One biased qubit and three modes with transverse and longitudinal coupling

With Pauli matrices X, Y, Z and untruncated oscillators a, b and c, in units of a's quantum,
H = 0.1X + Z + a†a + b†b + c†c + X(a + a†) + Z(b + b†) + X(c + c†).
Bound the ground energy E from below, by sums of squares and by constraints on the ground state's moments.

Bounds are rounded outwards (lower ones down, upper ones up). Gaps and percentages come from the printed numbers, unless stated otherwise.

H is real and commutes with the relabelling (c → a, a → c). A Ritz state with up to 14 quanta gives E ≤ −2.55933, which is S ≈ 1.55 below the uncoupled level at −1.005. Dropping the squares A†A with A = X + a, A†A with A = Z + b and A†A with A = X + c leaves −3 + 0.1X + Z, so E ≥ −4.0050, a gap of 0.93 S.

Any other squares A†A may be dropped too, if what remains acts on the qubit alone. Letting A combine a, a†, b, b†, c, c† and qubit operators of the same symmetry gives −3.3769, closing 43% of that gap. Further terms in A, the best pair first, with the runners-up in brackets:
iYb and iYb†: −2.7337, 88% closed (in their place, the pair with iYa would reach about −2.9250 and that with iYc −2.9250).
Za and Za†: −2.6767, 92% closed (in their place, the pair with Zc would reach about −2.6767 and that with Xb −2.7108).
Zc and Zc†: −2.6414, 94% closed (in their place, the pair with Xb would reach about −2.6518 and that with Xc −2.6696).
Xb and Xb†: −2.6300, 95% closed (in their place, the pair with Xa would reach about −2.6343 and that with Xc −2.6343).
Xa and Xa†: −2.6216, 96% closed (in their place, the pair with Xc would reach about −2.6216 and that with iYa −2.6219).

Pruned and rounded, such a certificate is H = R + Σ Qᵢⱼvᵢ†vⱼ, with Q positive semidefinite and given by its lower triangle:
v = (X, iY, a, a†, c, c†, iYb, iYb†),
Q = [2.097; −0.465, 0.266; 0.687, −0.113, 0.884; 0.313, −0.113, 0, 0.116; 0.687, −0.113, −0.115, 0, 0.884; 0.313, −0.113, 0, 0.115, 0, 0.116; −0.62, −0.11, −0.035, −0.166, −0.035, −0.166, 0.911; −0.38, 0.11, −0.166, −0.035, −0.166, −0.035, 0, 0.089].
Expanding reproduces H's terms with oscillators, here up to adjoints and relabelling:
Xa: 0.687 + 0.313 = 1
Zb: 0.62 + 0.38 = 1
a†a: 0.884 + 0.116 = 1
b†b: 0.911 + 0.089 = 1
b: −0.11 + 0.11 = 0
iYa: 0.113 − 0.113 = 0
c†a: −0.115 + 0.115 = 0
iYab: 0.166 − 0.166 = 0
iYb†a: 0.035 − 0.035 = 0
What remains is R = −2.684 + 0.1X + 0.07Z, whose lowest eigenvalue gives E ≥ −2.807. This short version closes 83% of the first gap.

Allowing every A that is linear in the oscillators is the same as minimizing ⟨H⟩ over moments of degree 2 with all ⟨A†A⟩ ≥ 0, and gives −2.6122. An eigenstate also has ⟨[H, O]⟩ = 0, which that optimum violates. Of the most violated cases, these four gain most, with shares from unrounded bounds:
[H, Xa] = −1 − Xa + 2iYa + 2i(Yab + Yb†a) has the mean 0.16. Imposed alone, it closes 31% of what is left.
[H, Za] = −iY − 0.2iYa − Za − 2i(Ya² + Ya†a + Yac + Yc†a) has the mean 0.050. Imposed alone, it closes 1.2% of what is left.
[H, iYa] = −Z + 2Xa − iYa − 0.2Za − 2(Za² + Za†a − Xab − Xb†a + Zac + Zc†a) has the mean 0.10. Imposed alone, it closes under 1% of what is left.
[H, Zb] = −1 − 0.2iYb − Zb − 2i(Yab + Ya†b + Ybc + Yc†b) has the mean 0.024. Imposed alone, it closes under 1% of what is left.
A ground state has ⟨O†[H, O]⟩ ≥ 0 as well, since O cannot lower its energy. The cases that limit the fourth moments are
O = a²: ⟨2Xa†²a + 2a†²a²⟩ ≤ 0.
O = ab: ⟨Za†b†a + Xa†b†b + 2a†b†ab⟩ ≤ 0.
O = ac: ⟨Xa†c†a + Xa†c†c + 2a†c†ac⟩ ≤ 0.
O = b²: ⟨2Zb†²b + 2b†²b²⟩ ≤ 0.
O = bc: ⟨Xb†c†b + Zb†c†c + 2b†c†bc⟩ ≤ 0.
O = c²: ⟨2Xc†²c + 2c†²c²⟩ ≤ 0.

In the table O runs over the products whose commutator fits the degree, and ⟨Oᵢ†[H, Oⱼ]⟩ is a positive matrix.
constraints | moments | lower bound | gap/S | time
degree 2: squares | 39 | −2.6122 | 0.034 | 10 ms
and [H, O] | 39 | −2.5640 | 0.0030 | 20 ms
and O†[H, O] | 39 | −2.5640 | 0.0030 | 30 ms
degree 4: squares alone | 249 | −2.6122 | 0.034 | 0.2 s
and O†[H, O] for O = a², ab, ac, b², bc, c² | 249 | −2.5656 | 0.0040 | 0.1 s
and [H, O] | 249 | −2.55987 | 3.5e-4 | 0.2 s
and O†[H, O] | 249 | −2.55962* | 1.9e-4 | 0.3 s
*Proved, but the solver was too inaccurate to tell whether these constraints give more.
Squares of degree 4 alone gain nothing, as their quartic terms cannot cancel. The solver's residuals are bounded with the ground state's ‖aᵏψ‖ ≤ 1, ‖bᵏψ‖ ≤ 1 and ‖cᵏψ‖ ≤ 1, which follow from taking those powers for O. Maximizing ⟨H⟩ under the last row's constraints gives E ≤ −2.55848 with no trial state.

With ⟨H⟩ held below the Ritz bound, the sixth row encloses these moments of the equal mixture of ground states:
moment | first row's optimum (uncertified) | proved
⟨X⟩ | −0.280 | [−0.53, −0.45]
⟨Z⟩ | −0.573 | [−0.63, −0.60]
⟨Xa⟩ | −0.636 | [−0.58, −0.55]
⟨Zb⟩ | −0.461 | [−0.51, −0.48]
⟨a²⟩ | 0.636 | [0.55, 0.58]
⟨a†a⟩ | 0.536 | [0.45, 0.49]
⟨b†b⟩ | 0.385 | [0.41, 0.44]